Second-order bounds on the dipole moment μ_y of uric acid

Uric acid, C₅H₄N₄O₃, has the SMILES O=c1[nH]c(=O)c2[nH]c(=O)[nH]c2[nH]1, whose order numbers its heavy atoms. It is held planar, with these (y, z) in Å: O1 (1.20, −3.24), C2 (0.63, −2.16), N3 (−0.75, −2.00), C4 (−1.53, −0.81), O5 (−2.75, −0.86), C6 (−0.69, 0.35), N7 (−1.01, 1.71), C8 (0.14, 2.48), O9 (0.27, 3.69), N10 (1.19, 1.52), C11 (0.67, 0.25), N12 (1.34, −0.95). Hydrogens lie on the outer bisectors, with N–H = 1.01 Å. Ĥ is the Coulomb Hamiltonian of 8 of its 16 valence π electrons (78 electrons in all are frozen) in 8 orbitals: π₅² π₆² π₇² π₈² of Hartree–Fock (RHF) in 6-31G, and the 4 virtual π combinations closest to the STO-3G space. Its rounded integrals define a finite-basis problem, not the continuum one. Energies are in Eh, with totals counted from E(RHF) = −633.823 Eh. The Fock levels are π₅ −0.499 (44% on N7), π₆ −0.471 (30% on N12), π₇ −0.446 (44% on N3), π₈ −0.328 (30% on C6), π₉ 0.145 (31% on C11), π₁₀ 0.200 (49% on C2), π₁₁ 0.249 (53% on C8) and π₁₂ 0.354. Percentages are uncertified weights of orbitals on atoms and, below, of vectors in excitations i → a of the RHF determinant (only the largest are listed).

ψ is the lowest of 1764 ¹A′ states (in Cs), and A is the dipole moment μ_y, Σqy over all charges q, about the centre of nuclear charge (in D). Operators are projected on these states. Enclose ⟨A⟩ in ψ with a width quadratic in the error of the trial states φ: Ritz vectors in the Hartree–Fock determinant's Krylov spaces. A sharp floor under the second level may be used. Bounds are rounded outwards. Widths are taken from the printed bounds; other table entries, intermediate steps and diagnostics use unrounded values.

As exceptions, shares of the width and ratios quoted in the text come from the printed numbers. The bound s on the sine of φ's angle to ψ is rounded up.

The one-electron matrix of A has the rounded eigenvalues −5.7, −4.75, −4.44, −1.55, 1.3, 3.12, 4.12, 10.12, and the frozen electrons add 1.28. Filling the unrounded ones from either end with 4 pairs gives A₋ = −31.6 ≤ A ≤ A₊ = 38.7. The second ¹A′ level (81% π₈ → π₉), rounded down, is β = 0.239. A verified Cholesky factorization of Ĥ − β plus a rank-one term proves that only ψ lies below it (this step needs the whole matrix, and is not timed below). Let E and a be the means in φ, r = (Ĥ − E)φ, σ = ‖r‖ and f = (A − a)φ. By Temple and Eckart, the sine of φ's angle to ψ is at most s = σ/√(σ² + (β − E)²).

For x ⊥ φ, subtracting [Ĥ, |x⟩⟨φ| − |φ⟩⟨x|] from A leaves ⟨A⟩ unchanged since ψ is an eigenstate (the hypervirial theorem). In φ, the mean becomes a′ = a − 2⟨r, x⟩ and the spread ρ = ‖f − Kx‖, where K is Ĥ − E projected off φ. Splitting ψ along and across φ then puts ⟨A⟩ between a′ ∓ 2sρ + s²(A∓ − a′ ∓ 2σ‖x‖), and solving Kx ≈ f removes the term linear in s.

Krylov 6 has E = −0.0382 and σ = 0.004559, so s = 0.004559/√(0.004559² + 0.2772²) ≈ 0.0165. It has a = 3.2398, ‖f‖ = 6.938 and ⟨r, f⟩ = 0.00739. On f, K has mean 0.40844 and root mean square 0.42320, so the best multiple is x = (0.40844/0.42320²) f = 2.28 f, with ρ = 6.938×√(1 − (0.40844/0.42320)²) ≈ 1.82. With x minimizing ρ among m vectors f, Kf, …:
m | ms | ρ | ‖x‖ | a′ | 2sρ | lower | upper
0 | – | 6.94 | 0 | 3.2398 | 0.228 | 3.00 | 3.48
1 | 10 | 1.82 | 15.8 | 3.2061 | 0.0597 | 3.13 | 3.28
2 | 21 | 0.975 | 17.4 | 3.2003 | 0.0321 | 3.158 | 3.242
4 | 37 | 0.389 | 18.3 | 3.1952 | 0.0128 | 3.172 | 3.218
8 | 57 | 0.0433 | 18.6 | 3.1934 | 0.00142 | 3.182 | 3.205
16 | 78 | 0.000334 | 18.6 | 3.1934 | 1.10×10⁻⁵ | 3.183 | 3.204

At m = 8 the bounds are 3.1934 − 0.00142 − 0.000270×(34.79 + 0.17) and 3.1934 + 0.00142 + 0.000270×(35.51 + 0.17). The two terms in ρ are then 12% of the width, against 95% at m = 0. The last x is 61% π₈ → π₉, 11% π₇ → π₁₀ and 8.6% π₇ → π₉, and its largest contributions to a′ − a are −0.035 (π₈ → π₉), −0.0051 (π₇ → π₉) and −0.0036 (π₈ → π₁₀).

Diagonalization gives 3.1934, from which these errors are counted. Each row uses the first m within 15% of its best width, and the last column divides its width by 0.245, the distance from RHF's 3.438 to the uncertified true 3.193 (A₋ or A₊ marks a bound no better than that):
φ | dimension | σ | s | error of a | of the last a′ | width at m = 0 | m used | lower | upper | relative width
RHF | 1 | 0.185 | 0.613 | 0.24 | −0.015 | 47 | 2 | −15 | 22 | 150
Krylov 2 | 2 | 0.0619 | 0.221 | 0.20 | −0.0090 | 9.8 | 4 | 1.1 | 5.3 | 17
Krylov 4 | 4 | 0.0129 | 0.0465 | 0.10 | −0.00076 | 1.6 | 8 | 3.11 | 3.28 | 0.69
Krylov 6 | 6 | 0.00456 | 0.0165 | 0.046 | 1.9×10⁻⁵ | 0.48 | 8 | 3.182 | 3.205 | 0.094
Krylov 8 | 8 | 0.00177 | 0.00638 | 0.017 | 1.4×10⁻⁵ | 0.18 | 16 | 3.1919 | 3.1949 | 0.012

From Krylov 2 to Krylov 8, s falls 35-fold, the plain width 54-fold and the corrected one 1400-fold. The RHF value, 3.43768, is first excluded by Krylov 4, and Krylov 8 proves that correlation in this space lowers ⟨A⟩ by 0.2427 to 0.2458 D. ⟨A⟩ is positive, as Krylov 2 is the first to prove. Of the uncertified shift, −0.245, changes of occupation (chiefly π₇ −0.022, π₈ −0.041, π₉ +0.033, π₁₀ +0.020 and π₁₁ +0.022) supply −0.011. The other −0.234 is off-diagonal, A_pq times the density matrix, with its largest terms from π₈–π₉ (2×3.83×(−0.0160) ≈ −0.12), π₉–π₁₂ (2×4.31×(−0.00409) ≈ −0.035) and π₅–π₆ (2×2.22×(−0.00475) ≈ −0.021).